Exactly solvable pieces for the spin-1 Heisenberg model on a planar tiling (3³.4; 3.4.9.4; 3.9.4.9), J = (1, 1, −1/3, −1/2)

Spins 1 sit on an infinite planar tiling with the polygons (3³.4; 3.4.9.4; 3.9.4.9) around its vertices. Its 2D cell has nine sites (A1 to A3, B1 to B3, C1 to C3), and A2(0,−1) is A2 shifted by (0,−1) cells. Each cell's 18 bonds form four symmetry classes:
class 1, J₁ = 1: A1–B1, A1–B2, A2–B1, A2–B3, A3–B2, A3–B3 (making hexagons)
class 2, J₂ = 1: B1–C1, B1–C2, B2–C1, B2–C3, B3–C2, B3–C3 (making hexagons)
class 3, J₃ = −1/3: A1–A2(0,−1), A1–A3(1,−1), A2–A3(1,0) (making triangles)
class 4, J₄ = −1/2: C1–C2, C1–C3, C2–C3 (making triangles)
H = Σ J Sᵢ·Sⱼ counts each bond once, with ħ = 1. Bound the ground-state energy per site, e.

Decimal bounds are rounded outwards (lower ones down, upper ones up). Gaps and percentages come from the printed numbers.

Let cₖ be the mean of ⟨S·S⟩ over class k. The classes have 2/3, 2/3, 1/3 and 1/3 bonds per site, so e = (2/3)c₁ + (2/3)c₂ − (1/9)c₃ − (1/6)c₄. An operator inequality on a small piece, averaged over its symmetry copies, constrains c₁, c₂, c₃ and c₄ in any state. Minimizing e under such constraints gives a lower bound. A piece's sites are numbered as listed, and a sum of spins shares its letter with its quantum number.

Single bonds allow −2 ≤ c₁, c₂, c₃, c₄ ≤ 1, so e ≥ −53/18, with the optimum c = (−2, −2, 1, 1).

Stars.
(a) On the four-arm star {B1, A1, A2, C1, C2}, K = S₂+S₃+S₄+S₅ and T = S₁+K give S₁·K = (1/2)T(T+1) − (1/2)K(K+1) − 1, with minimum −5 at (K, T) = (4, 3) (next −4 at (3, 2), then −3 at (2, 1)). Its bonds 1–2, 1–3 (class 1) and 1–4, 1–5 (class 2) give 2c₁ + 2c₂ ≥ −5, which the last optimum's −8 violates.
By c₃ ≤ 1, c₄ ≤ 1 and (a), e = (1/9)(−c₃) + (1/6)(−c₄) + (1/3)(2c₁ + 2c₂) ≥ −1/9 − 1/6 − 5/3 = −35/18, now at c = (−1, −3/2, 1, 1).

Simplices gain nothing, as c = (−1, −3/2, 1, 1) still satisfies all 3 inequalities kept for these pieces, which aren't listed here.

Complete multipartite pieces.
(b) On the square {A1, C1, B1, B2} (opposite corners first), K = S₁+S₂, L = S₃+S₄ and T = K+L give K·L = (1/2)T(T+1) − (1/2)L(L+1) − (1/2)K(K+1), with minimum −6 at (K, L, T) = (2, 2, 0) (next −5 at (2, 2, 1)). Its bonds 1–3, 1–4 (class 1) and 2–3, 2–4 (class 2) give 2c₁ + 2c₂ ≥ −6, which the last optimum's −5 satisfies.
They gain nothing, as c = (−1, −3/2, 1, 1) still satisfies both inequalities kept for these pieces. The other is 2c₂ + 2c₄ ≥ −6, from equal weights on the square {B1, C3, C1, C2} (opposite corners first).

Pieces with weighted inner bonds.
(c) On the 5-site piece {B1, A1, A2, C1, C2}, K = S₄+S₅, L = S₂+S₃+K and T = S₁+L give 2S₁·L + S₄·S₅ = T(T+1) − L(L+1) + (1/2)K(K+1) − 4, with minimum −9 at (K, L, T) = (1, 3, 2) and (2, 4, 3) (next −8 at (0, 2, 1)). Its bonds 1–2, 1–3 (class 1), 1–4, 1–5 (class 2) and 4–5 (class 4), counted with their weights, give 4c₁ + 4c₂ + c₄ ≥ −9, which the last optimum's −9 just meets.
They gain nothing, as c = (−1, −3/2, 1, 1) still satisfies all 45 inequalities kept for these pieces. The others aren't listed here.

Trial states give upper bounds.
Put B1, B2 and B3 down and A1, A2, A3, C1, C2 and C3 up in every cell. Then 6 of 6, 6 of 6, 0 of 3 and 0 of 3 bonds are antiparallel, so c = (−1, −1, 1, 1) and e ≤ −29/18 < −1.6111.
On each antiparallel bond, with i up and j down, now apply exp(−2iθ SˣᵢSʸⱼ), and write s = sin θ, u = cos θ. These gates commute, and a partner of spin S shortens a site's mean spin by u^(2S). Summing 2S over a site's partners gives m = 4 (A1, A2, A3, C1, C2, C3) and 8 (B1, B2, B3). With g = uᵐ⁻¹, a gated bond's ⟨S·S⟩ is multiplied by gᵢgⱼ + s(gᵢ + gⱼ), and any other's by u^(2S) for each partner that its ends don't share:
  c₁ = −u¹⁰ − su³ − su⁷
  c₂ = −u¹⁰ − su³ − su⁷
  c₃ = u⁸
  c₄ = u⁴
At s = 0.16, c ≈ (−1.1784, −1.1784, 0.9015, 0.9495) and e ≤ −1.8296.

Each row keeps the pieces above it, except in the last column. Gaps run from the exact fractions above to the −1.8296 of the gated state, relative to its magnitude.
pieces added | inequalities kept for these pieces (the strongest for each left side) | e ≥ | gap | e ≥ from these and single bonds
single bonds | 8 | −2.9445 | 61% | −2.9445
stars | 13 | −1.9445 | 6.3% | −1.9445
simplices | 3 | −1.9445 | 6.3% | −2.9445
complete multipartite pieces | 2 | −1.9445 | 6.3% | −2.2778
pieces with weighted inner bonds | 45 | −1.9445 | 6.3% | −1.9445
The last column also rests on:
  for complete multipartite pieces, e = (1/9)(−c₃) + (1/6)(−c₄) + (1/3)(2c₁ + 2c₂) ≥ −1/9 − 1/6 − 2 = −41/18
  for pieces with weighted inner bonds, e = (1/9)(−c₃) + (1/3)(−c₄) + (1/6)(4c₁ + 4c₂ + c₄) ≥ −1/9 − 1/3 − 3/2 = −35/18
Of the inequalities kept in all rows together, 59 aren't printed above, as no bound in the table needs them.

So −1.9445 ≤ e ≤ −1.8296. The gated state leaves slack 0.0985 in c₃ ≤ 1, 0.0505 in c₄ ≤ 1 and 0.2864 in (a). Multiplied by 1/9, 1/6 and 1/3, that is 10%, 7% and 83% of the gap of 0.1149. With e ≤ −1.8296, single bonds and the lettered inequalities force c₁ ≤ −0.327; c₂ ≤ −0.327; c₃ ≥ −0.034; c₄ ≥ 0.655.